A bound from hypervirial identities for a quadratic-plus-sextic potential in four dimensions

(a) A particle in four dimensions has H = −∇² + V with V = r⁶/2 + r²/2 (ħ²/2m = 1). E₀ is its lowest energy. Bound E₀ from below using only the relations between the moments of an eigenstate.
(b) As in (a), with V = 9r⁶ + r²/2.

Bounds are rounded outwards (lower ones down, upper ones up). Gaps and percentages come from the rounded numbers as printed.

(a) The ground state has no node, so work among radial states. Here ∇²ψ = ψ″ + 3ψ′/r, with weight r³.

In an eigenstate the commutator of H with rⁿ⁺¹ d/dr averages to zero. Eliminating ψ′² by the equation of motion leaves E⟨rⁿ⟩ = ⟨rⁿV + rⁿ⁺¹V′/(2n + 2)⟩ − (n(n − 2)(n + 2)/(4(n + 1)))⟨rⁿ⁻²⟩. A combination of these reads E⟨w⟩ = ⟨wU⟩, and if its weight w(r) is positive then E ≥ inf U.

Here
  n = 2: E⟨r²⟩ = ⟨r⁸ + 2r⁴/3⟩
  n = 4: E⟨r⁴⟩ = ⟨4r¹⁰/5 + 3r⁶/5 − 12r²/5⟩
  n = 6: E⟨r⁶⟩ = ⟨5r¹²/7 + 4r⁸/7 − 48r⁴/7⟩
The weight w = r⁶ − 4r⁴ + 5r² = r²(r² − 2)² + r² gives wU = 5r¹²/7 − 16r¹⁰/5 + 39r⁸/7 − 12r⁶/5 − 74r⁴/21 + 48r²/5, and
  (r⁴ − 4r² + 5)(U − 9/5) = 5r¹⁰/7 − 16r⁸/5 + 39r⁶/7 − 21r⁴/5 + 386r²/105 + 3/5 = r²(r² − 2)²[(5/7)(r² − 6/25)² + 1139/875] + (89/35)(r² − 1/3)² + 20/63 ≥ 0
so E₀ ≥ 9/5 = 1.8.

Upper bound. The mean energy of any trial state is at least E₀. The state ψ = e^(−ar²/2) has ⟨rⁿ⁺²⟩/⟨rⁿ⟩ = (n + 4)/(2a), and kinetic energy 2a. So ⟨H⟩ = 2a + 12/a³ + 1/a, which has a minimum near a = 2.12, and a = 2 gives E₀ ≤ 4 + 3/2 + 1/2 = 6.

A more flexible state does better. Take ψ = (1 + r²)φ with φ = e^(−3r²/2), so that ψ′/φ = −3r³ − r. Averaging over the normalized φ², ⟨rⁿ⁺²⟩/⟨rⁿ⟩ = (n + 4)/6, so ⟨r²⟩ = 2/3, ⟨r⁴⟩ = 2/3, ⟨r⁶⟩ = 8/9, ⟨r⁸⟩ = 40/27 and ⟨r¹⁰⟩ = 80/27. Then
  norm = ⟨r⁴ + 2r² + 1⟩ = 2/3 + 4/3 + 1 = 3
  kinetic = ⟨9r⁶ + 6r⁴ + r²⟩ = 8 + 4 + 2/3 = 38/3
  potential = ⟨r¹⁰/2 + r⁸ + r⁶ + r⁴ + r²/2⟩ = 40/27 + 40/27 + 8/9 + 2/3 + 1/3 = 131/27
and E₀ ≤ (38/3 + 131/27)/3 = 473/81 < 5.84.

So 1.80 ≤ E₀ ≤ 5.84, a gap of 70% of the zero-point energy. Numerically (uncertified) E₀ ≈ 5.807. On the same scale the lower bound misses it by 69%, and the upper bounds 6.00 and 5.84 by 3.3% and 0.57%.

(b) Here
  n = 2: E⟨r²⟩ = ⟨18r⁸ + 2r⁴/3⟩
  n = 4: E⟨r⁴⟩ = ⟨72r¹⁰/5 + 3r⁶/5 − 12r²/5⟩
  n = 6: E⟨r⁶⟩ = ⟨90r¹²/7 + 4r⁸/7 − 48r⁴/7⟩
The weight w = r⁶ − 5r⁴/3 + r² = r²(r² − 1)² + r⁴/3 gives wU = 90r¹²/7 − 24r¹⁰ + 130r⁸/7 − r⁶ − 130r⁴/21 + 4r², and
  (3r⁴ − 5r² + 3)(U − 4) = 270r¹⁰/7 − 72r⁸ + 390r⁶/7 − 15r⁴ + 10r²/7 = r²(r² − 1/4)²[(250/7)(r² − 4/5)² + 20r⁴/7] + 31r⁸/7 + 15r⁶/8 ≥ 0
so E₀ ≥ 4.

Upper bound. The state ψ = e^(−ar²/2) has ⟨rⁿ⁺²⟩/⟨rⁿ⟩ = (n + 4)/(2a), and kinetic energy 2a. So ⟨H⟩ = 2a + 216/a³ + 1/a, which has a minimum near a = 4.27, and a = 4 gives E₀ ≤ 8 + 27/8 + 1/4 = 93/8 = 11.625.

A more flexible state does better. Take ψ = (1 + 2r²)φ with φ = e^(−3r²), so that ψ′/φ = −12r³ − 2r. Averaging over the normalized φ², ⟨rⁿ⁺²⟩/⟨rⁿ⟩ = (n + 4)/12, so ⟨r²⟩ = 1/3, ⟨r⁴⟩ = 1/6, ⟨r⁶⟩ = 1/9, ⟨r⁸⟩ = 5/54 and ⟨r¹⁰⟩ = 5/54. Then
  norm = ⟨4r⁴ + 4r² + 1⟩ = 2/3 + 4/3 + 1 = 3
  kinetic = ⟨144r⁶ + 48r⁴ + 4r²⟩ = 16 + 8 + 4/3 = 76/3
  potential = ⟨36r¹⁰ + 36r⁸ + 11r⁶ + 2r⁴ + r²/2⟩ = 10/3 + 10/3 + 11/9 + 1/3 + 1/6 = 151/18
and E₀ ≤ (76/3 + 151/18)/3 = 607/54 < 11.241.

So 4.000 ≤ E₀ ≤ 11.241, a gap of 65% of the zero-point energy. Numerically (uncertified) E₀ ≈ 11.1607. On the same scale the lower bound misses it by 64%, and the upper bounds 11.625 and 11.241 by 4.2% and 0.72%.